Magnetization steps of spins 1 on an 11-site fragment of the body-centred cubic lattice

All 11 sites have spin s = 1. H = Σ J Sᵢ·Sⱼ over 17 bonds:
J = 1 on 1–2, 1–4, 2–5, 2–6, 2–7, 3–7, 4–6, 4–7, 4–8, 5–9, 6–9, 6–10, 7–9, 7–10, 8–10, 9–11, 10–11
Bound the lowest energy E(S) of each total spin. With M the total Sᶻ, which M are provably the ground state's in H − hM?

Bounds on E(S) are rounded outwards (lower ones down, upper ones up), and the largest ε is rounded up. Gaps, steps and percentages come from the printed numbers.

The polarized state has E(11) = 17×1 = 17. A magnon Σ uᵢS⁻ᵢ lowers this by ε if εuᵢ = Σⱼ J sⱼ(uᵢ − uⱼ). Here Σⱼ J sⱼ is 2 on {1,5,8,11}, 4 on {2,4,6,9,10}, 1 on {3} and 5 on {7}, which leads to ε(ε − 2)(ε − 4)(ε² − 6ε + 6)²(ε⁴ − 16ε³ + 84ε² − 164ε + 88) = 0. The largest ε is the top root of ε⁴ − 16ε³ + 84ε² − 164ε + 88, just under 7.5344. With each spin split into 2s spins 1/2, magnons are bosons whose hard cores and SᶻSᶻ repulsion (J > 0) only raise the energy, so E(11 − k) ≥ 17 − 7.5344k, and ε is the saturation field.

For S = 9, split H − 6.4M into solvable pieces, whose minima add up to a lower bound. S(A) sums the spins on the sites A, and a ⊗ b → c gives the sizes of two spins and of their sum. M′ is a piece's own M:
  0.25 S₂·S₆ − 0.5M′ is least at 1 ⊗ 1 → 1: 0.25×(−1) − 0.5×1 = −0.75; likewise S₄·S₆, S₆·S₉ and S₆·S₁₀
  S₂·S(1,5) − 3M′ is least at 1 ⊗ 2 → 2: −1 − 3×2 = −7; likewise S₄·S(1,8), S₉·S(5,11) and S₁₀·S(8,11)
  0.25 S₇·S(2,3) − 0.5M′ is least at 1 ⊗ 2 → 1: 0.25×(−3) − 0.5×1 = −1.25; likewise S₇·S(3,4), S₇·S(3,9) and S₇·S(3,10)
  0.3 S(2,4)·S(6,7) − 0.9M′ is least at 2 ⊗ 2 → 2: 0.3×(−3) − 0.9×2 = −2.7; likewise S(2,9)·S(6,7), S(4,10)·S(6,7) and S(6,7)·S(9,10)
  0.05 S(6,7)·S(2,4,9) − 0.2M′ is least at 2 ⊗ 3 → 3: 0.05×(−3) − 0.2×3 = −0.75; likewise S(6,7)·S(2,4,10), S(6,7)·S(2,9,10) and S(6,7)·S(4,9,10)
Bonds in several pieces get their full J: 2×0.3 + 0.25 + 3×0.05 = 1 on 2–6, 2–7; 4×0.25 = 1 on 3–7 (and bonds equivalent by symmetry). The pieces' fields total 2×3 = 6 on 1, 5, 8, 11; 3 + 2×0.9 + 2×0.5 + 3×0.2 = 6.4 on 2, 4, 9, 10; 4×0.5 = 2 on 3; 4×0.9 + 4×0.5 + 4×0.2 = 6.4 on 6, 7. The field missing on single spins costs at most 4×0.4×1 + 4.4×1 = 6. The sum is −4×0.75 − 4×7 − 4×1.25 − 4×2.7 − 4×0.75 − 6 = −55.8, so at M = S, E(S) ≥ −55.8 + 6.4S.

A moment bound minimizes ⟨H⟩ requiring only ⟨O†O⟩ ≥ 0 for spin polynomials O of a given degree (at degree 3, scalars and vectors on connected sites), and that S² acts as S(S+1) in the moments used. From degree 2 it also uses two facts about a sector's lowest state: ⟨[H, Sᵢ·Sⱼ×Sₖ]⟩ = 0, and ⟨[O, [H, O]]⟩ ≥ 0 for O = Σ c Sᵢ·Sⱼ. At S = 9 the sizes are 15 (<0.1 s), 272 (0.2 s) and 1220 (2 s) moments. Certified bounds on E(S), with the pieces retuned for each S:
S | multiplets | magnons ≥ | pieces ≥ | degree 1 ≥ | degree 2 ≥ | degree 3 ≥ | trial ≤
10 | 10 | 9.465 | 9.142 | −7.777 | 9.401 | 9.465 | 9.466
9 | 55 | 1.931 | 1.850 | −13.416 | 2.787 | 2.915 | 2.921
8 | 209 | −5.604 | −4.500 | −18.307 | −2.883 | −2.701 | −2.683
7 | 605 | −13.138 | −10.161 | −22.483 | −7.670 | −7.461 | −7.430
6 | 1397 | −20.672 | −14.750 | −25.965 | −11.663 | −11.455 | −11.416
5 | 2640 | −28.207 | −18.000 | −28.766 | −14.929 | −14.743 | −14.702
4 | 4125 | −35.741 | −21.000 | −30.895 | −17.496 | −17.344 | −17.306
3 | 5313 | −43.276 | −21.667 | −32.401 | −19.354 | −19.237 | −19.207
2 | 5500 | −50.810 | −22.000 | −33.396 | −20.336 | −20.247 | −20.225
1 | 4213 | −58.344 | −22.000 | −34.001 | −20.832 | −20.782 | −20.775
0 | 1585 | −65.879 | −22.000 | −30.670 | −19.382 | −19.237 | −19.141

Relative to the spectrum's width, about 17 + 20.775 = 37.775, the worst gaps to the trial energies are 124% for magnons (at S = 0), 9.8% for pieces (at S = 4), 46% for degree 1 (at S = 10), 0.65% for degree 2 (at S = 6) and 0.25% for degree 3 (at S = 0).

M = S is lowest wherever its trial energy − hS is below the lower bound − hS′ of every other spin S′. That proves these steps below saturation:
  M = 1 between h = 0 and −20.247 + 20.775 = 0.528
  M = 2 between h = −20.225 + 20.782 = 0.557 and −19.237 + 20.225 = 0.988
  M = 3 between h = −19.207 + 20.247 = 1.04 and −17.344 + 19.207 = 1.863
  M = 4 between h = −17.306 + 19.237 = 1.931 and −14.743 + 17.306 = 2.563
  M = 5 between h = −14.702 + 17.344 = 2.642 and −11.455 + 14.702 = 3.247
  M = 6 between h = −11.416 + 14.743 = 3.327 and −7.461 + 11.416 = 3.955
  M = 7 between h = −7.43 + 11.455 = 4.025 and −2.701 + 7.43 = 4.729
  M = 8 between h = −2.683 + 7.461 = 4.778 and 2.915 + 2.683 = 5.598
  M = 9 between h = 2.921 + 2.701 = 5.622 and 9.465 − 2.921 = 6.544
  M = 10 between h = 9.466 − 2.915 = 6.551 and 17 − 9.466 = 7.534
The widest of these, at 10/11 of the full M, spans 13% of the saturation field. With the upper and lower bounds swapped, the same test shows that S = 0 is never lowest at any h ≥ 0. The graph is bipartite, so Lieb–Mattis gives S = 1 at h = 0 without any numerics.